14 free fermions in a dodecomino

· A B ·
C D E ·
F G H I
J · K L

A to L are unit squares. Spinless fermions fill the lowest 14 levels λₙ of the continuum −∇² in their union, which has hard walls. Bound each level and the total energy. What would spin change?

Bounds are rounded outwards (lower ones down, upper ones up). Gaps and percentages come from the printed bounds.

With area 12, the Li–Yau bound on the sum is 2π×14²/12 ≥ 102.6. Cutting the region into rectangles, and freeing each side that isn't entirely wall, lowers every level. A rectangle's levels are π² times the sum of (half-waves/length)² along x and y:

piece | size | hard on | levels/π²
ABDE | 2×2 | right, top | (1/4)² + (1/4)² = 1/8; (1/4)² + (3/4)² = 5/8; (3/4)² + (1/4)² = 5/8; (3/4)² + (3/4)² = 9/8; (1/4)² + (5/4)² = 13/8; (5/4)² + (1/4)² = 13/8; too high: (3/4)² + (5/4)² = 17/8
CF | 1×2 | left, top | (1/2)² + (1/4)² = 5/16; (1/2)² + (3/4)² = 13/16; too high: (1/2)² + (5/4)² = 29/16
G | 1×1 | bottom | 0 + (1/2)² = 1/4; 1 + (1/2)² = 5/4; too high: 0 + (3/2)² = 9/4
HIKL | 2×2 | right, bottom | (1/4)² + (1/4)² = 1/8; (1/4)² + (3/4)² = 5/8; (3/4)² + (1/4)² = 5/8; (3/4)² + (3/4)² = 9/8; (1/4)² + (5/4)² = 13/8; (5/4)² + (1/4)² = 13/8; too high: (3/4)² + (5/4)² = 17/8
J | 1×1 | left, right, bottom | 1 + (1/2)² = 5/4; too high: 1 + (3/2)² = 13/4

Hard partitions raise every level:

piece | size | levels/π²
ABDEGH | 2×3 | (1/2)² + (1/3)² = 13/36; (1/2)² + (2/3)² = 25/36; 1 + (1/3)² = 10/9; (1/2)² + 1 = 5/4; 1 + (2/3)² = 13/9; 1 + 1 = 2; (1/2)² + (4/3)² = 73/36; (3/2)² + (1/3)² = 85/36; too high: (3/2)² + (2/3)² = 97/36
CFJ | 1×3 | 1 + (1/3)² = 10/9; 1 + (2/3)² = 13/9; 1 + 1 = 2; too high: 1 + (4/3)² = 25/9
I | 1×1 | 1 + 1 = 2; too high: 1 + 2² = 5
KL | 2×1 | (1/2)² + 1 = 5/4; 1 + 1 = 2; too high: (3/2)² + 1 = 13/4

Crouzeix–Raviart levels μₙ on triangles of diameter at most h give 1/λₙ ≤ 1/μₙ + (0.1893h)² (Liu). This proves λ₁₆ ≥ 22.8, which lets the Lehmann–Goerisch method turn 15 piecewise polynomial Ritz functions into lower bounds. Level by level, there are four lower bounds and two upper ones:

n | ≥ cut | ≥ enclosing 4×4 box | ≥ Liu | ≥ Lehmann | ≤ Ritz | ≤ partitioned
1 | 1.23 | 1.23 | 2.50 | 2.52673 | 2.52675 | 3.57
2 | 1.23 | 3.08 | 4.39 | 4.44176 | 4.44178 | 6.86
3 | 2.46 | 3.08 | 5.38 | 5.42206 | 5.42208 | 10.97
4 | 3.08 | 4.93 | 7.19 | 7.25927 | 7.25929 | 10.97
5 | 6.16 | 6.16 | 9.53 | 9.66911 | 9.66917 | 12.34
6 | 6.16 | 6.16 | 11.16 | 11.31367 | 11.31373 | 12.34
7 | 6.16 | 8.01 | 11.31 | 11.47211 | 11.47217 | 14.26
8 | 6.16 | 8.01 | 12.17 | 12.31421 | 12.31427 | 14.26
9 | 8.01 | 10.48 | 12.69 | 12.86444 | 12.86450 | 19.74
10 | 11.10 | 10.48 | 15.38 | 15.60340 | 15.60356 | 19.74
11 | 11.10 | 11.10 | 16.06 | 16.31128 | 16.31138 | 19.74
12 | 12.33 | 12.33 | 18.52 | 18.89067 | 18.89171 | 19.74
13 | 12.33 | 12.33 | 19.16 | 19.51925 | 19.52028 | 20.02
14 | 16.03 | 15.42 | 19.35 | 19.73917 | 19.73922 | 23.31

Below, bracketing sums the cut and partitioned columns, and the finer Liu row and the last row sum theirs. The other rows are separate runs. Rows with a polynomial degree use Lehmann–Goerisch and Ritz, on meshes that are plain or graded towards the re-entrant corners. Liu's totals are compared with the last upper bound.

method | size | total ≥ | total ≤ | gap/upper | time
bracketing | 5 and 4 pieces | 103 | 208 | 50% | –
Liu, h = 0.50 | 270 edges | 136.8 | – | 18% | 30 ms
Liu, h = 0.13 | 4536 edges | 164.7 | – | 1.6% | 0.6 s
degree 2 | 79 functions | no bound, as Ritz value 15 is 26.04 | 181.3 | – | 6 ms
degree 3 | 190 functions | 161.2 | 168.3 | 4.2% | 20 ms
degree 3, graded | 598 functions | 166.0 | 167.7 | 1.0% | 50 ms
degree 5, graded | 2876 functions | 167.3471 | 167.3499 | 0.0017% | 0.3 s

With spin ½, the 14 particles can share orbitals.

up, down | lower | upper | share of the polarized energy
13, 1 | 150.13 | 150.14 | 90%
12, 2 | 135.05 | 135.06 | 81%
11, 3 | 121.58 | 121.59 | 73%
10, 4 | 112.53 | 112.54 | 67%
9, 5 | 106.60 | 106.61 | 64%
8, 6 | 105.05 | 105.06 | 63%
7, 7 | 104.20 | 104.21 | 62%